Bounds on the width of the lowest band of a planar rotor in the potential −4 cos φ − cos 2φ + 10 cos 4φ

A planar rotor has H = (n − g)² + V in units of its rotational constant, with V = −4 cos φ − cos 2φ + 10 cos 4φ and n = −i d/dφ on functions of period 2π. A flux of g quanta threads its ring. Bound the width of the lowest band, Δ, which is the ground energy at g = ½ minus that at g = 0.

Bounds, including derived ones, are rounded outwards (lower ones down, upper ones up). The relative width of Δ's interval comes from the printed numbers.

Gauging g away makes ψ periodic at g = 0 and antiperiodic at g = ½. Let E₀ be the lowest periodic level, and E₊ and E₋ the lowest even and odd antiperiodic ones, so that Δ = min(E₊, E₋) − E₀. In z = cos φ, V = 80z⁴ − 82z² − 4z + 11. Each of these states has the sign of a known function G, so μₜ = ∫zᵗ Gψ dφ are moments of a positive measure (Handy and Bessis). Write (H − E)Gh = GR, with primes for d/dz. Then ∫GRψ = 0 for h = zᵗ is their recursion, and their Hankel minors are nonnegative.
For E₀, with G = 1 and μ₀ = 1:
  R = (z² − 1)h″ + zh′ + (80z⁴ − 82z² − 4z + 11 − E)h
  80μₜ₊₄ − 82μₜ₊₂ − 4μₜ₊₁ + [(t² + 11) − E]μₜ − t(t − 1)μₜ₋₂ = 0
  μ₄ = (−11 + E + 4μ₁ + 82μ₂)/80
  μ₅ = (−12μ₁ + Eμ₁ + 4μ₂ + 82μ₃)/80
  μ₆ = (−371 + 41E + 164μ₁ + 2762μ₂ + 40Eμ₂ + 160μ₃)/3200
  μ₂μ₄ − μ₃² = (−11μ₂ + Eμ₂ + 4μ₁μ₂ + 82μ₂² − 80μ₃²)/80 ≥ 0
For E₊, with G = cos(φ/2) and μ₀ = 1:
  R = (z² − 1)h″ + (2z − 1)h′ + (80z⁴ − 82z² − 4z + 11.25 − E)h
  80μₜ₊₄ − 82μₜ₊₂ − 4μₜ₊₁ + [0.25(4t² + 4t + 45) − E]μₜ − tμₜ₋₁ − t(t − 1)μₜ₋₂ = 0
  μ₄ = (−45 + 4E + 16μ₁ + 328μ₂)/320
  μ₅ = (4 − 53μ₁ + 4Eμ₁ + 16μ₂ + 328μ₃)/320
  μ₆ = (−1525 + 164E + 976μ₁ + 10688μ₂ + 160Eμ₂ + 640μ₃)/12800
  μ₂μ₄ − μ₃² = (−45μ₂ + 4Eμ₂ + 16μ₁μ₂ + 328μ₂² − 320μ₃²)/320 ≥ 0
For E₋, with G = sin(φ/2) and μ₀ = 1:
  R = (z² − 1)h″ + (2z + 1)h′ + (80z⁴ − 82z² − 4z + 11.25 − E)h
  80μₜ₊₄ − 82μₜ₊₂ − 4μₜ₊₁ + [0.25(4t² + 4t + 45) − E]μₜ + tμₜ₋₁ − t(t − 1)μₜ₋₂ = 0
  μ₄ = (−45 + 4E + 16μ₁ + 328μ₂)/320
  μ₅ = (−4 − 53μ₁ + 4Eμ₁ + 16μ₂ + 328μ₃)/320
  μ₆ = (−1525 + 164E + 336μ₁ + 10688μ₂ + 160Eμ₂ + 640μ₃)/12800
  μ₂μ₄ − μ₃² = (−45μ₂ + 4Eμ₂ + 16μ₁μ₂ + 328μ₂² − 320μ₃²)/320 ≥ 0

An h with R > 0 contradicts this, and so excludes E. For G = 1 and E = −5,
  h = −z⁸ + 2z⁶ + 0.65z⁵ − 1.1z⁴ − 0.5z³ + 0.1z² − 0.29z + 0.017
  h′ = −8z⁷ + 12z⁵ + 3.25z⁴ − 4.4z³ − 1.5z² + 0.2z − 0.29
  h″ = −56z⁶ + 60z⁴ + 13z³ − 13.2z² − 3z + 0.2
  R = −80z¹² + 242z¹⁰ + 56z⁹ − 332z⁸ − 101.3z⁷ + 255.6z⁶ + 48.85z⁵ − 100.04z⁴ − 2.12z³ + 14.966z² − 1.998z + 0.072
R is positive for −1 < z < 1, with minimum 0.0024 at z ≈ 0.0727. Here h changes sign at z ≈ 0.0594. Kept only where h < 0, so that hR < 0, the test function is a trial state of energy below E, so E₀ < −5.
For G = cos(φ/2) and E = −5.7,
  h = z⁸ − 2z⁶ − 0.3z⁵ + 0.8z⁴ + 0.48z² + 0.07z + 0.073
  h′ = 8z⁷ − 12z⁵ − 1.5z⁴ + 3.2z³ + 0.96z + 0.07
  h″ = 56z⁶ − 60z⁴ − 6z³ + 9.6z² + 0.96
  R = 80z¹² − 242z¹⁰ − 28z⁹ + 316.95z⁸ + 24.6z⁷ − 199.9z⁶ + 0.315z⁵ + 57.54z⁴ − 4.86z³ − 4.85z² + 0.0745z + 0.20735
R is positive for −1 < z < 1, with minimum 0.0022 at z ≈ 0.724. As h > 0 too, the local energy E + R/h exceeds E, and E₊ > −5.7 (Barta).
The table has the best bounds found as more moments are used, each with an exactly checked h. Diagonalization guides the search for E.

moments up to | E₀ | E₊ | E₋ | Δ | seconds
z⁴ | [−13.0, 13.1] | [−12.7, 13.4] | [−12.7, 13.4] | ≤ 26.4 | 0.2
z⁶ | [−12.5, 8.6] | [−12.4, 6.5] | [−8.6, 11.3] | ≤ 19 | 0.2
z⁸ | [−7.5, 2.3] | [−7.4, 1.0] | [−7.5, 2.8] | ≤ 8.5 | 0.2
z¹⁰ | [−7.3, −3.1] | [−7.0, −3.7] | [−5.7, −3.9] | ≤ 3.4 | 0.2
z¹² | [−5.69, −5.07] | [−5.62, −5.26] | [−5.2, −4.0] | ≤ 0.43 | 0.2
z¹⁶ | [−5.465, −5.435] | [−5.457, −5.443] | [−4.696, −4.646] | ≤ 0.022 | 0.3
z²⁰ | [−5.45024, −5.44938] | [−5.44988, −5.44959] | [−4.6743, −4.6730] | ≤ 0.00065 | 0.5
z²⁴ | [−5.449819, −5.449803] | [−5.4497441, −5.4497398] | [−4.673590, −4.673571] | [0.0000589, 0.0000792] | 0.7
z²⁸ | [−5.44981155, −5.44981137] | [−5.449741857, −5.449741813] | [−4.67358122, −4.67358103] | [0.000069513, 0.000069737] | 0.9
z³² | [−5.4498114631, −5.4498114616] | [−5.4497418364, −5.4497418360] | [−4.6735811187, −4.6735811173] | [0.0000696252, 0.0000696271] | 1

The last interval for Δ has a width of 2.7×10⁻⁵ times its midpoint. At g = ½ the ground state is even about φ = 0 in this gauge, and the first excitation energy lies in [0.7761607173, 0.7761607191].

The same method gives Δ as the moment of inertia is scaled, with V and the unit of energy kept. The factors 2 and 3 were not tried, as diagonalization gives too small a Δ there.

factor | Δ
0.5 | [0.0056028, 0.0056053]
1 | [0.0000696252, 0.0000696271]